A renormalized lower bound for a spin-½ chain with XZX and ZZ terms

Each site n ∈ ℤ has a spin ½, with Pauli matrices Xₙ, Yₙ, Zₙ, and

H = Σₙ [−XₙZₙ₊₁Xₙ₊₂ − 0.5 ZₙZₙ₊₁].

Bound the ground-state energy per site, e, by consistent marginals that a matrix-product tensor compresses.

Bounds are rounded outwards (lower ones down, upper ones up). Gaps come from the printed numbers.

Take the matrix-product state with A(↑) = [[3, 0], [0, −3]] and A(↓) = [[−2, 2], [−2, −2]]. On the entries 11, 12, 22 of a symmetric M, its transfer map M → ΣAMAᵀ is [[13, −8, 4], [4, −9, −4], [4, 8, 13]], with leading eigenvalue 17. Contracting with the fixed point [[0.500, 0], [0, 0.500]] (shown rounded) on both sides gives ⟨XₙZₙ₊₁Xₙ₊₂⟩ = 0.9965 and ⟨ZₙZₙ₊₁⟩ = 0.0035, so e ≤ −0.9982. Bond dimension χ = 32 gives e ≤ −1.032266. The best product state found has −0.625000, which puts the correlation energy at about 0.407266. Gaps to −1.032266, in brackets below, are fractions of that.

Minimizing the energy over density matrices of a window whose left and right marginals agree gives e ≥ −1.119 on 3 sites (21%), −1.119 on 4 (21%), −1.0394 on 5 (1.8%), −1.0371 on 6 (1.2%), −1.0349 on 7 (0.65%) and −1.0349 on 8 (0.65%), the last in 12 s.

Beyond six sites, keep only ω = (1⊗W⊗1)ρ(1⊗W⊗1)ᵀ, of side 4χ², where W sends the inner spins to the product of their matrices: ↑↑ → [[9, 0], [0, 9]], ↑↓ → [[−6, 6], [6, 6]], ↓↑ → [[−6, −6], [−6, 6]], ↓↓ → [[0, −8], [8, 0]], and so on. If R and L multiply in one more spin's matrix on the right and on the left, the next length's ω′ ⪰ 0 has tr_right ω′ = (1⊗R)ω(1⊗R)ᵀ and tr_left ω′ = (L⊗1)ω(L⊗1)ᵀ. The state is also averaged over the rotation by π about z, which the six-site ρ must respect. The true state meets all these conditions whatever the tensor, so each entry below is a lower bound on e. A column ends when it stalls, closes the gap or grows costly.

sites | side of ρ | the tensor above | a χ = 3 tensor with energy −1.018 | a χ = 4 tensor with energy −1.03206
8 | 256 | −1.0349 (0.65%), 0.2 s | −1.0349 (0.65%), 0.5 s | −1.0349 (0.65%), 2 s
12 | 4096 | −1.0339 (0.40%), 0.3 s | −1.03258 (0.077%), 2 s | −1.03243 (0.040%), 13 s
16 | 65536 | −1.0339 (0.40%), 0.5 s | −1.03252 (0.062%), 3 s | −1.032335 (0.017%), 26 s
24 | 2²⁴ | not run | −1.03252 (0.062%), 5 s | −1.032331 (0.016%), 59 s

Compression leaves a gap of 0.000065 at best in this table, 41 times smaller than the 0.002634 of eight full sites. A random χ = 2 tensor gives −1.0341 (0.45%) on 12 sites. Altogether −1.032331 ≤ e ≤ −1.032266. The lower bound comes from the table's entry for 24 sites and χ = 4, and the upper from the state with χ = 32, by separate certificates that are not printed.

uncertified mean | optimum on 24 sites, χ = 4 | a trial state of large χ
XₙZₙ₊₁Xₙ₊₂ | 0.9652 | 0.9655
ZₙZₙ₊₁ | 0.1342 | 0.1335